Raising a lower bound with cutting planes, one fixed square at a time: 6 electrons in 5 orbitals of nitrosyl chloride with its N–Cl bond stretched to 3.95 Å

Nitrosyl chloride (ClNO, SMILES O=NCl), with its N–Cl bond stretched from 1.79 to 3.95 Å. Bond lengths in Å: O–N 1.16. We keep 6 electrons in 5 localized RHF/cc-pVDZ orbitals, and freeze the other 26. Filled in the mean field: 1 = σ(N–Cl), 2 = π(O–N), 3 = p(Cl). Empty: 4 = π*(O–N), 5 = σ*(O–N–Cl).

Let a_p and b_p remove an up and a down electron from orbital p, and E_pq = a_p†a_q + b_p†b_q. Then H = Σ h_pq E_pq + ½ Σ (pq|rs) (E_pq E_rs − δ_qr E_ps) is defined by these rounded integrals, with h_pq = h_qp and (pq|rs) = (qp|rs) = (rs|pq). Any others are set to zero. That can drop small repulsion integrals, apart from their mean field, which we add to h. With that and the rounding, this H is only a model of the active space. Energies are in millihartree.
h11 = −1836, h22 = −2103, h33 = −1849, h44 = −1720, h55 = −1822, h15 = 35, h23 = −1, h24 = −16
(11|11) = 388, (11|22) = 196, (11|33) = 387, (11|44) = 216, (11|55) = 270, (22|22) = 629, (22|33) = 120, (22|44) = 577, (22|55) = 457, (33|33) = 516, (33|44) = 126, (33|55) = 193, (44|44) = 626, (44|55) = 493, (55|55) = 475
(12|12) = 3, (13|13) = 22, (14|14) = 5, (15|15) = 130, (24|24) = 179, (25|25) = 13, (35|35) = 6, (45|45) = 21
(11|15) = −78, (11|24) = −24, (11|34) = 2, (22|15) = 147, (22|24) = 78, (22|34) = −3, (33|15) = −128, (33|24) = −8, (33|34) = 3, (44|15) = 168, (44|24) = −38, (44|34) = −3, (55|15) = 123, (55|24) = −29, (55|34) = −2
(12|14) = −2, (12|25) = 6, (12|45) = −4, (13|35) = −11, (14|25) = −3, (14|45) = 10, (15|24) = −22, (15|34) = −2, (25|45) = −4

E₀ is the lowest energy of this finite-basis H for 6 electrons with total spin 0. ⟨H⟩ is linear in the moments γ_pq = ⟨E_pq⟩ and Γ(pq|rs) = ⟨E_pq E_rs⟩ − δ_qr γ_ps, the spin-free one- and two-electron reduced density matrices (RDMs). As H is real, we can take the state to be real, with γ_pq = γ_qp and Γ(pq|rs) = Γ(rs|pq) = Γ(qp|sr). Minimizing ⟨H⟩ over all values of the moments that meet a chosen set of necessary conditions is a semidefinite program, and gives a lower bound (the variational 2-RDM method, or bootstrap).

Our operators are the excitations E_pq, the triplet excitations M_pq = √6 b_p†a_q, the singlet pairs S_pq = b_q a_p + b_p a_q, the triplet pairs T_pq = √6 a_q a_p, the hole pairs S† and T†, and c_p = √2 a_p and c†. The square roots only clear fractions. Averaging a state over all directions of its spin leaves γ and Γ unchanged, so we always do so, for trial states too. Then γ and Γ determine the averages of our operators' products, through ⟨a_p†a_q⟩ = γ_pq/2, ⟨a_p†b_r†b_s a_q⟩ = [2Γ(pq|rs) + Γ(ps|rq)]/6 and ⟨a_p†a_r†a_s a_q⟩ = [Γ(pq|rs) − Γ(ps|rq)]/6, and the same with a and b exchanged.

The N-representability conditions that we impose are:
- Sum rules, two for the number of electrons and one for the total spin: Σ γ_pp = 6, Σ_r Γ(pq|rr) = 5γ_pq and Σ_r Γ(pr|rq) = −γ_pq.
- The square O†O has ⟨O†O⟩ ≥ 0 for every real combination O of the operators in a chosen basis, so that their moment matrix ⟨A†B⟩ is positive semidefinite. It has a block for each type of operator, and the constant 1 counts as type E. Complete blocks give the P (S, T), Q (S†, T†) and G (E, M) conditions.

For a cubic operator O, the three-body terms cancel in the anticommutator {O†, O} = O†O + OO†, which we take as its square. So ⟨{O†, O}⟩ ≥ 0 is one more condition on the same moments (Erdahl). Cubic operators in the basis get blocks of their own, with entries ⟨{A†, B}⟩. The blocks Ec and Ma hold the products E_pq c_r (spin 1/2) and M_pq a_r (spin 3/2), and if complete they give the T2 condition. Sc and Ta hold S_pq c_r (spin 1/2) and T_pq a_r (spin 3/2), and give T1. Not all are independent, as S_pq c_r + S_qr c_p + S_rp c_q = 0.

This H is small enough to diagonalize, so we do that first. To make a trial state, we take the main kets of the exact lowest state, and optimize and round their amplitudes. This trial state, which we don't normalize, gives an upper bound. In its kets, pq creates the singlet pair a_p†b_q† + a_q†b_p†, and pp creates a_p†b_p†.
ψ = 200|11 22 33⟩ − 148|22 33 55⟩ + 115|15 22 33⟩ − 39|11 33 44⟩ + 31|33 44 55⟩ − 23|15 33 44⟩ + 7|24 33 55⟩ + 6|14 25 33⟩ − 3|11 24 33⟩ + |15 22 34⟩ − |22 34 55⟩
Its energy is U ≈ −7411.471, and its correlation energy, counted from its first ket, is 130. The orbitals hold 1.20, 1.92, 2.00, 0.08 and 0.80 electrons. By the gap we mean U minus the lower bound, and by a gain or loss a rise or fall of the lower bound. We also use E₀ to judge our progress and decide when to stop.

We start with every linear and quadratic operator in the basis. The bound is then −7413.838.

Instead of enlarging the basis, we now add cutting planes: single conditions ⟨{O†, O}⟩ ≥ 0, in which O has up to 4 terms with fixed coefficients. The most violated cut on a few operators is the lowest eigenvector of their moment matrix at the minimizer. We also try 1 − θ times that matrix plus θ times the trial state's, which favours an O that nearly annihilates ψ. The eigenvectors are scaled and rounded to integers.

If the square averages to −v at the minimizer and to s in ψ, then moving the minimizer a fraction v/(v + s) of the way to ψ satisfies the cut. So its gain has the ceiling gap × v/(v + s). At each step we search the cubic operators for small sets that give a violated cut, and shortlist up to ten by cheap estimates that use ψ. We make their cuts for θ = 0, 0.5, 0.8 and 0.95, and discard any that the minimizer satisfies. We try the rest by solving again, and keep the best. Those that we show or work through are picked afterwards: the winner, and a random sample that favours cuts from the same set. Choices are made before rounding, and ties or very near ties are broken arbitrarily. Gains, losses and computed bounds follow from the rounded gaps, so a very small gain or loss shows as zero. Moments, matrix entries, weights and other diagnostics are each rounded from unrounded values, so they can disagree in the last digits, or show as zero when small. Numbers are computed in floating point unless they are called proved. Proved bounds are rounded outwards, and the windows between them come from the printed numbers, as do percentages. By the minimizer we mean the optimal moments, taken near their analytic centre if they aren't unique.

The dual solution is a certificate: it writes ⟨H⟩ as the bound plus nonnegative terms, such as weighted squares. A term's slack is its value in ψ, so the slacks add up to the gap and show where the bound, or ψ, falls short. In a tight certificate, an operator's square can therefore have a large weight only if the operator nearly annihilates ψ. A certificate's split into squares isn't unique, so squares that we quote in different places can come from different splits.

Step 1. The gap is 2.367. We try 24 cuts, and show 7.
Terms with most slack, taking at most one from each block: the square of E24 − 0.4 E44 − 0.27 E22 + 0.97 + … with weight 200 has 0.7; the square of S45 + 0.98 S14 − 0.12 S25 − 0.03 S12 + … with weight 6.4 has 0.6.
The minimizer has Γ(15|44) = −0.04 (0.01 in ψ; coefficient 336 in ⟨H⟩, counting every term with this moment) and Γ(11|44) = 0.062 (0.091 in ψ). For A = S45c1, B = S55c4, C = S11c4 and D = S55c2,
⟨{A†, A}⟩ = 4 − 2γ11 − 2γ44 − 2γ55 + Γ(11|44) + Γ(11|55) + 2Γ(44|55) + 2Γ(45|54) = 0.273
⟨{A†, B}⟩ = 2γ15 + 2Γ(14|45) − 2Γ(15|55) = 1.036, ⟨{B†, B}⟩ = 8 − 4γ44 − 8γ55 + 4Γ(44|55) + 4Γ(55|55) = 3.668
⟨{A†, C}⟩ = 2γ15 − 2Γ(11|15) − 2Γ(14|45) − 2Γ(15|44) = −0.697, ⟨{B†, C}⟩ = 4Γ(15|15) = −2.638, ⟨{C†, C}⟩ = 8 − 8γ11 − 4γ44 + 4Γ(11|11) + 4Γ(11|44) = 1.866
⟨{A†, D}⟩ = 2Γ(12|45) = 0.154, ⟨{B†, D}⟩ = −4γ24 + 4Γ(24|55) = −0.13, ⟨{C†, D}⟩ = 0, ⟨{D†, D}⟩ = 8 − 4γ22 − 8γ55 + 4Γ(22|55) + 4Γ(55|55) = 1.88
In ψ, these entries are 0.300; 1.0266, 3.56; −0.775, −2.678, 2.04; 0.07, −0.03, 0, 2.04.
θ | O | ⟨{O†, O}⟩ | in ψ | ceiling | gain
0 | 9A − 7B − 6C − D | −11 | 1.9 | 2.02 | 0.436
0.5 | 9A − 6B − 5C − D | −9.1 | 2.1 | 1.92 | 0.463
0.8 | 14A − 7B − 4C − D | −14 | 1.2 | 2.18 | 0.373
0.95 | 21A − 6B − D | −15 | 0.5 | 2.29 | 0.192
0.5 | 11 E54c2 + E14c4 | −4.2 | 0.46 | 2.13 | 0.250
0.8 | 15 M22a4 + M12a5 | −2.5 | 0.39 | 2.05 | 0.363
0.95 | 37 S45c2 + S22c1 | −48 | 1.5 | 2.30 | 0.312
We keep the square of 9 S45c1 − 6 S55c4 − 5 S11c4 − S55c2. To see why S11c4 and S55c4 go together, note that (S11c4)†|22 33 55⟩ = (S55c4)†|11 22 33⟩. These kets have amplitudes −148 and 200 in ψ, so they cancel in the adjoint of S11c4 + 0.74 S55c4. Its square averages to 0.025 in ψ, against 2.0 for S11c4 alone.

Step 2. The gap is 1.904. We try 17 cuts, and show 8.
The minimizer has Γ(22|44) = 0.026 (0.003 in ψ) and Γ(12|45) = 0.08 (0.04 in ψ; coefficient −8 in ⟨H⟩). For A = M22a4 and B = M12a5,
⟨{A†, A}⟩ = 3γ22 − 3Γ(22|22) − Γ(22|44) − 2Γ(24|42) = 0.00226
⟨{A†, B}⟩ = −2Γ(12|45) − Γ(15|42) = −0.1517, ⟨{B†, B}⟩ = 3γ11 − 2Γ(11|22) − 2Γ(11|55) − Γ(12|21) − Γ(15|51) + Γ(22|55) − Γ(25|52) = 1.397
In ψ, these entries are 0.00469; −0.07305, 1.53.
θ | O | ⟨{O†, O}⟩ | in ψ | ceiling | gain
0 | 8A + B | −0.89 | 0.66 | 1.09 | 0.162
0.5 | 11A + B | −1.7 | 0.49 | 1.48 | 0.305
0.8 | 15A + B | −2.6 | 0.39 | 1.66 | 0.364
0.95 | 18A + B | −3.3 | 0.42 | 1.69 | 0.325
0.95 | 2 M12a4 + 2 M22a5 − M21a2 | −0.50 | 0.008 | 1.87 | 0.080
0 | 2 M22a5 − M21a2 | −0.18 | 0.008 | 1.82 | 0.099
0.5 | S14c2 − S24c5 + S45c2 − S55c1 | −0.29 | 0.003 | 1.88 | 0.094
0.8 | 2 S45c2 + S14c2 | −0.19 | 0.003 | 1.87 | 0.117
We keep the square of 15 M22a4 + M12a5. Note that M22a4|14 25 33⟩ = M12a5|22 33 55⟩. These kets have amplitudes 6 and −148 in ψ, so they cancel in M22a4 + 0.041 M12a5. Its square averages to 0.0013 in ψ, against 0.0047 for M22a4 alone.

Step 3. The gap is 1.540. We try 18 cuts, and show 8.
Slack in each block or other part of the certificate, leaving out any that rounds to zero: E 0.76, M 0.03, S 0.01, S† 0.44, T† 0.09, cuts 0.21.
The minimizer has Γ(33|33) = 1.93 (2.00 in ψ) and γ33 = 1.96 (2.00 in ψ). For A = E22c4, B = E33c4, C = E44c4 and D = E42c2,
⟨{A†, A}⟩ = 2γ22 + 2Γ(22|22) = 7.658
⟨{A†, B}⟩ = 2Γ(22|33) = 7.611, ⟨{B†, B}⟩ = 2γ33 + 2Γ(33|33) = 7.780
⟨{A†, C}⟩ = Γ(22|44) = 0.011, ⟨{B†, C}⟩ = Γ(33|44) = 0.127, ⟨{C†, C}⟩ = γ44 = 0.09
⟨{A†, D}⟩ = −2Γ(24|24) = 0.773, ⟨{B†, D}⟩ = 0, ⟨{C†, D}⟩ = Γ(24|24) = −0.387, ⟨{D†, D}⟩ = γ44 + Γ(22|22) − Γ(22|44) = 1.99
In ψ, these entries are 7.6758; 7.68116, 7.9996; 0.003, 0.1594, 0.0797; 0.7673, 0, −0.3836, 1.9943.
θ | O | ⟨{O†, O}⟩ | in ψ | ceiling | gain
0 | 16A − 15B − 9C − 8D | −30 | 2.6 | 1.42 | 0.061
0.5 | 17A − 16B − 9C − 8D | −34 | 2.8 | 1.42 | 0.060
0.8 | 17A − 16B − 8D − 7C | −32 | 2.5 | 1.43 | 0.056
0.95 | 25A − 24B − 9D + 4C | −45 | 2.9 | 1.45 | 0.031
0.5 | 2 S45c2 + S14c2 | −0.15 | 0.003 | 1.51 | 0.057
0.8 | 32 S45c2 + S22c1 | −23 | 1.4 | 1.45 | 0.041
0.8 | 2 S45c2 − S24c1 | −0.14 | 0.003 | 1.51 | 0.048
0.95 | 3 S45c2 − 2 S24c1 − 2 S55c1 | −0.67 | 0.006 | 1.53 | 0.037
We keep the square of 16 E22c4 − 15 E33c4 − 9 E44c4 − 8 E42c2. Note that (E22c4)†|11 22 33⟩ = (E33c4)†|11 22 33⟩. So this ket of ψ is annihilated by the adjoint of E22c4 − E33c4. Its square averages to 0.31 in ψ, against 7.7 for E22c4 alone.

Step 4. The gap is 1.479. We try 16 cuts, and show 6.
The minimizer has γ55 = 0.829 (0.798 in ψ) and Γ(15|44) = −0.05 (0.01 in ψ; coefficient 336 in ⟨H⟩). For A = S14c2, B = S24c5, C = S45c2 and D = S55c1,
⟨{A†, A}⟩ = 4 − 2γ11 − 2γ22 − 2γ44 + Γ(11|22) + 2Γ(11|44) + 2Γ(14|41) + Γ(22|44) = 0.03
⟨{A†, B}⟩ = γ15 + Γ(12|25) − Γ(14|45) − Γ(15|44) = 0.032, ⟨{B†, B}⟩ = 4 − 2γ22 − 2γ44 − 2γ55 + 2Γ(22|44) + Γ(22|55) + 2Γ(24|42) + Γ(44|55) = 0.01
⟨{A†, C}⟩ = −2γ15 + 2Γ(14|45) + Γ(15|22) + 2Γ(15|44) = −0.038, ⟨{B†, C}⟩ = −2 + γ22 + γ44 + γ55 − Γ(22|44) − Γ(24|42) + Γ(25|52) − Γ(44|55) − Γ(45|54) = 0.013, ⟨{C†, C}⟩ = 4 − 2γ22 − 2γ44 − 2γ55 + Γ(22|44) + Γ(22|55) + 2Γ(44|55) + 2Γ(45|54) = −0.01
⟨{A†, D}⟩ = −2Γ(25|45) = 0.016, ⟨{B†, D}⟩ = −2Γ(12|54) − 2Γ(14|52) = −0.028, ⟨{C†, D}⟩ = 2Γ(12|54) = 0.014, ⟨{D†, D}⟩ = 8 − 4γ11 − 8γ55 + 4Γ(11|55) + 4Γ(55|55) = 0.03
In ψ, these entries are 0.0076; 0.004, 0.0067; −0.004, −0.001, 0.003; 0, 0, 0, 0.
θ | O | ⟨{O†, O}⟩ | in ψ | ceiling | gain
0 | A − B + C − D | −0.22 | 0.003 | 1.46 | 0.036
0.5 | 3C + 2A − 2B − 2D | −1.2 | 0.02 | 1.45 | 0.040
0.8 | 2A + 2C − B − D | −0.54 | 0.005 | 1.47 | 0.048
0 | 2 E12c4 − E52c4 | −0.12 | 0.003 | 1.44 | 0.024
0.8 | 2 M12a4 + 2 M22a5 − M21a2 | −0.36 | 0.008 | 1.45 | 0.031
0.8 | 16 M22a5 + 11 M12a4 − 11 M52a4 − M42a5 | −24 | 1.0 | 1.42 | 0.038
We keep the square of 2 S14c2 + 2 S45c2 − S24c5 − S55c1. Since S24c5 takes an electron from the nearly empty π*(O–N), and its adjoint puts an electron into the nearly full π(O–N), both nearly annihilate ψ, and its square averages to only 0.0067 there.

Step 5. The gap is 1.431. We try 19 cuts, and show 6.
The minimizer has Γ(15|44) = −0.05 (0.01 in ψ; coefficient 336 in ⟨H⟩) and γ55 = 0.830 (0.798 in ψ). For A = S15c4, B = S55c4 and C = S11c4,
⟨{A†, A}⟩ = 4 − 2γ11 − 2γ44 − 2γ55 + Γ(11|44) + 2Γ(11|55) + 2Γ(15|51) + Γ(44|55) = 1.188
⟨{A†, B}⟩ = −4γ15 + 2Γ(15|44) + 4Γ(15|55) = −2.019, ⟨{B†, B}⟩ = 8 − 4γ44 − 8γ55 + 4Γ(44|55) + 4Γ(55|55) = 3.413
⟨{A†, C}⟩ = −4γ15 + 4Γ(11|15) + 2Γ(15|44) = 1.360, ⟨{B†, C}⟩ = 4Γ(15|15) = −2.456, ⟨{C†, C}⟩ = 8 − 8γ11 − 4γ44 + 4Γ(11|11) + 4Γ(11|44) = 1.90
In ψ, these entries are 1.19566; −2.0611, 3.5608; 1.558, −2.678, 2.0385.
θ | O | ⟨{O†, O}⟩ | in ψ | ceiling | gain
0 | 9A + 8B + 4C | −4.9 | 1.3 | 1.13 | 0.093
0.5 | 6A + 5B + 2C | −1.9 | 0.38 | 1.19 | 0.077
0.8 | 17A + 13B + 4C | −12 | 2.3 | 1.20 | 0.061
0 | 17 M12a4 − 9 M52a4 − M42a5 | −2.6 | 2.4 | 0.74 | 0.005
0 | 2 M12a4 − M52a4 | −0.018 | 0.0003 | 1.41 | 0.029
0.5 | 33 S25c4 − 2 S22c5 + S44c1 | −14 | 3.3 | 1.16 | 0.026
We keep the square of 9 S15c4 + 8 S55c4 + 4 S11c4. Note that (S15c4)†|15 22 33⟩ = −(S55c4)†|11 22 33⟩. These kets have amplitudes 115 and 200 in ψ, so they cancel in the adjoint of S15c4 + 0.57 S55c4. Its square averages to 0.003 in ψ, against 1.2 for S15c4 alone.

Step 6. The gap is 1.338. We try 19 cuts, and show 8.
Terms with most slack: the square of E24 + 0.2 E42 − 0.19 E44 + 0.42 + … with weight 224 has 0.55; the square of S25† − 0.67 S12† − 0.12 S35† − 0.09 S14† + … with weight 2.1 has 0.13.
The minimizer has Γ(45|54) = −0.07 (−0.03 in ψ; coefficient 21 in ⟨H⟩) and γ44 = 0.097 (0.080 in ψ). For A = S45c2, B = S24c1 and C = S22c1,
⟨{A†, A}⟩ = 4 − 2γ22 − 2γ44 − 2γ55 + Γ(22|44) + Γ(22|55) + 2Γ(44|55) + 2Γ(45|54) = −0.0095
⟨{A†, B}⟩ = γ15 + Γ(12|25) − Γ(14|45) − Γ(15|44) = 0.019, ⟨{B†, B}⟩ = 4 − 2γ11 − 2γ22 − 2γ44 + Γ(11|22) + Γ(11|44) + 2Γ(22|44) + 2Γ(24|42) = 0.03
⟨{A†, C}⟩ = −2Γ(14|25) − 2Γ(15|24) = −0.206, ⟨{B†, C}⟩ = −4γ24 + 2Γ(11|24) + 4Γ(22|24) = −0.06, ⟨{C†, C}⟩ = 8 − 4γ11 − 8γ22 + 4Γ(11|22) + 4Γ(22|22) = 4.93
In ψ, these entries are 0.0029; 0.004, 0.007; −0.098, −0.107, 4.75.
θ | O | ⟨{O†, O}⟩ | in ψ | ceiling | gain
0 | 18A − 5B + C | −7.6 | 2.7 | 0.99 | 0.022
0.5 | 26A − 8B + C | −17 | 2.1 | 1.19 | 0.026
0.8 | 38A − 12B + C | −36 | 1.4 | 1.29 | 0.024
0.95 | 40A − 15B + C | −41 | 1.5 | 1.29 | 0.024
0.5 | 23 M12a4 − M12a3 | −8.2 | 1.6 | 1.12 | 0.017
0.5 | 3 S45c2 + S14c2 | −0.15 | 0.010 | 1.25 | 0.018
0.5 | 24 S45c2 + S22c1 | −10 | 1.7 | 1.14 | 0.016
0.5 | 2 S45c2 − S24c1 | −0.081 | 0.0026 | 1.30 | 0.014
We keep the square of 26 S45c2 − 8 S24c1 + S22c1. Note that S45c2|14 25 33⟩ = −0.5 S22c1|11 22 33⟩. These kets have amplitudes 6 and 200 in ψ, so they cancel in S45c2 + 0.015 S22c1. Its square averages to 0.0010 in ψ, against 0.0029 for S45c2 alone.

Step 7. The gap is 1.312. We try 18 cuts, and show 7.
The minimizer has Γ(12|45) = 0.058 (0.035 in ψ; coefficient −8 in ⟨H⟩) and Γ(22|44) = 0.033 (0.003 in ψ). For A = M22a4, B = M11a2 and C = M12a5,
⟨{A†, A}⟩ = 3γ22 − 3Γ(22|22) − Γ(22|44) − 2Γ(24|42) = 0.0095
⟨{A†, B}⟩ = Γ(11|24) + 2Γ(12|41) = −0.0693, ⟨{B†, B}⟩ = 3γ11 − 3Γ(11|11) − Γ(11|22) − 2Γ(12|21) = 0.916
⟨{A†, C}⟩ = −2Γ(12|45) − Γ(15|42) = −0.1157, ⟨{B†, C}⟩ = 3Γ(11|15) + Γ(12|25) − Γ(15|22) = 1.0715, ⟨{C†, C}⟩ = 3γ11 − 2Γ(11|22) − 2Γ(11|55) − Γ(12|21) − Γ(15|51) + Γ(22|55) − Γ(25|52) = 1.334
In ψ, these entries are 0.0047; −0.0539, 0.900; −0.073, 1.1705, 1.529.
θ | O | ⟨{O†, O}⟩ | in ψ | ceiling | gain
0 | 3A − B + C | −0.086 | 0.016 | 1.11 | 0.024
0.8 | 27A − 10B + 9C | −5.1 | 0.21 | 1.26 | 0.012
0.95 | 18A − 8B + 7C | −2.1 | 0.08 | 1.26 | 0.007
0.8 | 15 M21a2 − 11 M12a4 − M21a4 | −3.3 | 0.47 | 1.15 | 0.001
0.5 | 22 M12a4 − 10 M52a4 + 9 M22a5 − M42a5 | −7.3 | 1.4 | 1.10 | 0.007
0.95 | 2 M12a4 − M52a4 | −0.026 | 0.0003 | 1.30 | 0.012
0 | 23 S25c4 + 8 S12c4 − 2 S22c5 + S44c1 | −5.9 | 4.6 | 0.74 | 0.009
We keep the square of 3 M22a4 − M11a2 + M12a5.

Step 8. The gap is 1.288. We try 20 cuts, and show 8.
The minimizer has γ33 = 1.970 (2.000 in ψ) and Γ(13|45) = 0.08 (0.00 in ψ; coefficient 0 in ⟨H⟩). For A = M22a4, B = M32a4 and C = M12a5,
⟨{A†, A}⟩ = 3γ22 − 3Γ(22|22) − Γ(22|44) − 2Γ(24|42) = 0.0092
⟨{A†, B}⟩ = 3γ23 − 3Γ(22|23) − 2Γ(23|44) − Γ(24|43) = −0.0077, ⟨{B†, B}⟩ = 3γ33 − 2Γ(22|33) + Γ(22|44) − Γ(23|32) − Γ(24|42) − 2Γ(33|44) − Γ(34|43) = −0.001
⟨{A†, C}⟩ = −2Γ(12|45) − Γ(15|42) = −0.114, ⟨{B†, C}⟩ = −2Γ(13|45) − Γ(15|43) = −0.009, ⟨{C†, C}⟩ = 3γ11 − 2Γ(11|22) − 2Γ(11|55) − Γ(12|21) − Γ(15|51) + Γ(22|55) − Γ(25|52) = 1.35
In ψ, these entries are 0.00469; 0, 0.00234; −0.07305, 0, 1.529.
θ | O | ⟨{O†, O}⟩ | in ψ | ceiling | gain
0 | 9A + 9B + C | −1.4 | 0.78 | 0.83 | 0.008
0.5 | 12A + 12B + C | −2.6 | 0.79 | 0.99 | 0.010
0.8 | 15A + 13B + C | −3.4 | 0.79 | 1.05 | 0.010
0.95 | 18A + 7B + C | −1.9 | 0.53 | 1.01 | 0.008
0 | 2 M12a4 + M22a5 − M52a4 | −0.059 | 0.0041 | 1.20 | 0.005
0.5 | 5 M12a4 − 2 M52a4 − M44a5 | −0.19 | 0.011 | 1.22 | 0.006
0.8 | 15 M22a4 + 11 M32a4 + 5 M12a5 + 3 M51a2 | −4.3 | 0.51 | 1.15 | 0.010
0.5 | 21 S15c4 + 20 S55c4 + 11 S11c4 + S55c2 | −3.8 | 9.4 | 0.37 | 0.033
We keep the square of 21 S15c4 + 20 S55c4 + 11 S11c4 + S55c2.

Step 9. The gap is 1.255. We try 22 cuts, and show 4.
The minimizer has Γ(15|44) = −0.06 (0.01 in ψ; coefficient 336 in ⟨H⟩) and Γ(11|22) = 2.38 (2.31 in ψ). For A = M12a4 and B = M52a4,
⟨{A†, A}⟩ = 3γ11 − 2Γ(11|22) − 2Γ(11|44) − Γ(12|21) − Γ(14|41) + Γ(22|44) − Γ(24|42) = 0.0046
⟨{A†, B}⟩ = 3γ15 − Γ(12|25) − Γ(14|45) − 2Γ(15|22) − 2Γ(15|44) = 0.0198, ⟨{B†, B}⟩ = 3γ55 + Γ(22|44) − 2Γ(22|55) − Γ(24|42) − Γ(25|52) − 2Γ(44|55) − Γ(45|54) = 0.037
In ψ, these entries are 0.00013; 0.00007, 0.0001.
θ | O | ⟨{O†, O}⟩ | in ψ | ceiling | gain
0 | 2A − B | −0.024 | 0.0003 | 1.24 | 0.017
0.95 | 6 M12a4 − 3 M52a4 + M22a5 | −0.34 | 0.007 | 1.23 | 0.015
0 | 18 M32a4 + 15 M22a4 − M51a2 | −4.2 | 1.8 | 0.88 | 0.007
0.5 | 14 S44c2 + 5 S15c4 + 5 S55c4 + 3 S11c4 | −2.0 | 0.60 | 0.97 | 0.004
We keep the square of 2 M12a4 − M52a4. Since M52a4 takes an electron from the nearly empty π*(O–N), and its adjoint puts an electron into the nearly full π(O–N), both nearly annihilate ψ, and its square averages to only 0.0001 there.

Step 10. The gap is 1.238. We try 17 cuts, and show 5.
The minimizer has γ33 = 1.967 (2.000 in ψ) and Γ(23|32) = −1.887 (−1.920 in ψ; coefficient 0 in ⟨H⟩). For A = M32a4 and B = M22a4,
⟨{A†, A}⟩ = 3γ33 − 2Γ(22|33) + Γ(22|44) − Γ(23|32) − Γ(24|42) − 2Γ(33|44) − Γ(34|43) = −0.0048
⟨{A†, B}⟩ = 3γ23 − 3Γ(22|23) − 2Γ(23|44) − Γ(24|43) = −0.0086, ⟨{B†, B}⟩ = 3γ22 − 3Γ(22|22) − Γ(22|44) − 2Γ(24|42) = 0.0094
In ψ, these entries are 0.0023; 0, 0.005.
θ | O | ⟨{O†, O}⟩ | in ψ | ceiling | gain
0 | 2A + B | −0.044 | 0.014 | 0.94 | 0.021
0.95 | A | −0.0048 | 0.0023 | 0.84 | 0.032
0.95 | 2 E12c4 − E52c4 | −0.044 | 0.0034 | 1.15 | 0.004
0.5 | 14 M32a4 + 11 M22a4 + M12a5 | −3.7 | 0.95 | 0.99 | 0.022
0.95 | 27 M22a4 + 8 M12a5 + 6 M32a4 + 5 M51a2 | −5.5 | 0.24 | 1.19 | 0.014
We keep the square of M32a4.

Step 11. The gap is 1.206. We try 20 cuts, and show 7.
The minimizer has Γ(22|55) = 1.49 (1.53 in ψ) and Γ(15|44) = −0.05 (0.01 in ψ; coefficient 336 in ⟨H⟩). For A = S25c4, B = S12c4 and C = S22c5,
⟨{A†, A}⟩ = 4 − 2γ22 − 2γ44 − 2γ55 + Γ(22|44) + 2Γ(22|55) + 2Γ(25|52) + Γ(44|55) = 0.0093
⟨{A†, B}⟩ = −2γ15 + 2Γ(12|25) + 2Γ(15|22) + Γ(15|44) = −0.0088, ⟨{B†, B}⟩ = 4 − 2γ11 − 2γ22 − 2γ44 + 2Γ(11|22) + Γ(11|44) + 2Γ(12|21) + Γ(22|44) = 0.022
⟨{A†, C}⟩ = 2γ24 − 2Γ(22|24) + 2Γ(25|54) = 0.19, ⟨{B†, C}⟩ = 2Γ(12|45) = 0.129, ⟨{C†, C}⟩ = 8 − 8γ22 − 4γ55 + 4Γ(22|22) + 4Γ(22|55) = 3.04
In ψ, these entries are 0.0076; 0.004, 0.003; 0.122, 0.07, 3.23.
θ | O | ⟨{O†, O}⟩ | in ψ | ceiling | gain
0 | 10A + 6B − C | −1.6 | 1.3 | 0.67 | 0.025
0.5 | 13A + 7B − C | −2.7 | 1.2 | 0.83 | 0.030
0.8 | 15A + 9B − C | −3.5 | 1.3 | 0.88 | 0.029
0.95 | 18 M22a4 + 7 M32a4 + M12a5 | −1.9 | 0.53 | 0.94 | 0.008
0 | 4 M53a5 − 3 M13a5 − 2 M42a4 − M51a4 | −0.20 | 1.3 | 0.161 | 0.013
0.5 | 19 M32a4 + 17 M22a4 − M51a2 | −5.0 | 1.8 | 0.89 | 0.008
0.95 | 27 S55c1 + 20 S24c5 − 16 S11c5 + S22c5 | −22 | 0.5 | 1.18 | 0.005
We keep the square of 13 S25c4 + 7 S12c4 − S22c5.

Step 12, showing only what we keep:
step | gap | θ | O | ⟨{O†, O}⟩ | in ψ | ceiling | gain
12 | 1.176 | 0.5 | 31 S44c2 − S55c2 | −7.8 | 2.0 | 0.94 | 0.009

With 12 cuts, the bound is −7412.638 and the gap is 1.167. We stop here, because our limited search finds no candidate that gains much, though a wider one might. These are the cuts' weights in the final certificate, and what each is now worth:
step | gain when added | weight now | loss if removed now
1 | 0.463 | 0.0062 | 0.001
2 | 0.364 | 0.20 | 0.219
3 | 0.061 | 0 | 0.000
4 | 0.048 | 0.36 | 0.075
5 | 0.093 | 0 | 0.000
6 | 0.026 | 0.0083 | 0.061
7 | 0.024 | 0.56 | 0.036
8 | 0.033 | 0.0089 | 0.024
9 | 0.017 | 3.3 | 0.053
10 | 0.032 | 11 | 0.030
11 | 0.030 | 0.028 | 0.039
12 | 0.009 | 0.0023 | 0.009
Putting the cuts' terms into the basis instead (25 more operators), so that the solver can choose the coefficients, leaves a gap of 1.014.

For comparison, we can always take the most violated cut that we find, with θ = 0. To offset the factors √6, we divide the violations in blocks Ma and Ta by 1.5 before comparing them. That gives these cuts and gaps: 3 S55c4 + 2 S11c4 + 2 S15c4 − 2 S45c1 → 2.050; 2 S45c2 + S14c2 − S24c5 → 1.826; 11 S24c5 + 8 S55c1 − 6 S11c5 + S22c5 → 1.804; 19 S25c4 + 7 S12c4 − 2 S22c5 + S44c1 → 1.687; 9 S55c4 + 8 S11c4 + 6 S15c4 + S15c3 → 1.618; 16 E22c4 − 15 E33c4 − 10 E44c4 − 8 E42c2 → 1.609; 3 S15c4 + 3 S23c4 + 3 S55c4 + 2 S11c4 → 1.609; 8 S44c2 + 3 S15c4 + 3 S55c4 + 2 S11c4 → 1.541; 2 S24c5 − 2 S55c1 + S11c5 + S24c1 → 1.523; 12 S44c2 + 4 S45c1 − S55c2 − S55c4 → 1.504. After as many cuts, the search above had 1.206.

Completing every cubic block would leave a gap of 0.200.

The sum-of-squares certificate for the conditions that we chose, rounded to rational numbers and verified in exact arithmetic, proves E₀ ≥ −7412.639.

With the trial state, we have proved −7412.639 ≤ E₀ ≤ −7411.471, a window of 1.168, or 0.90% of ψ's correlation energy. Our earlier diagonalization gave E₀ ≈ −7411.507, so the lower bound is off by 1.132 and the upper by 0.036.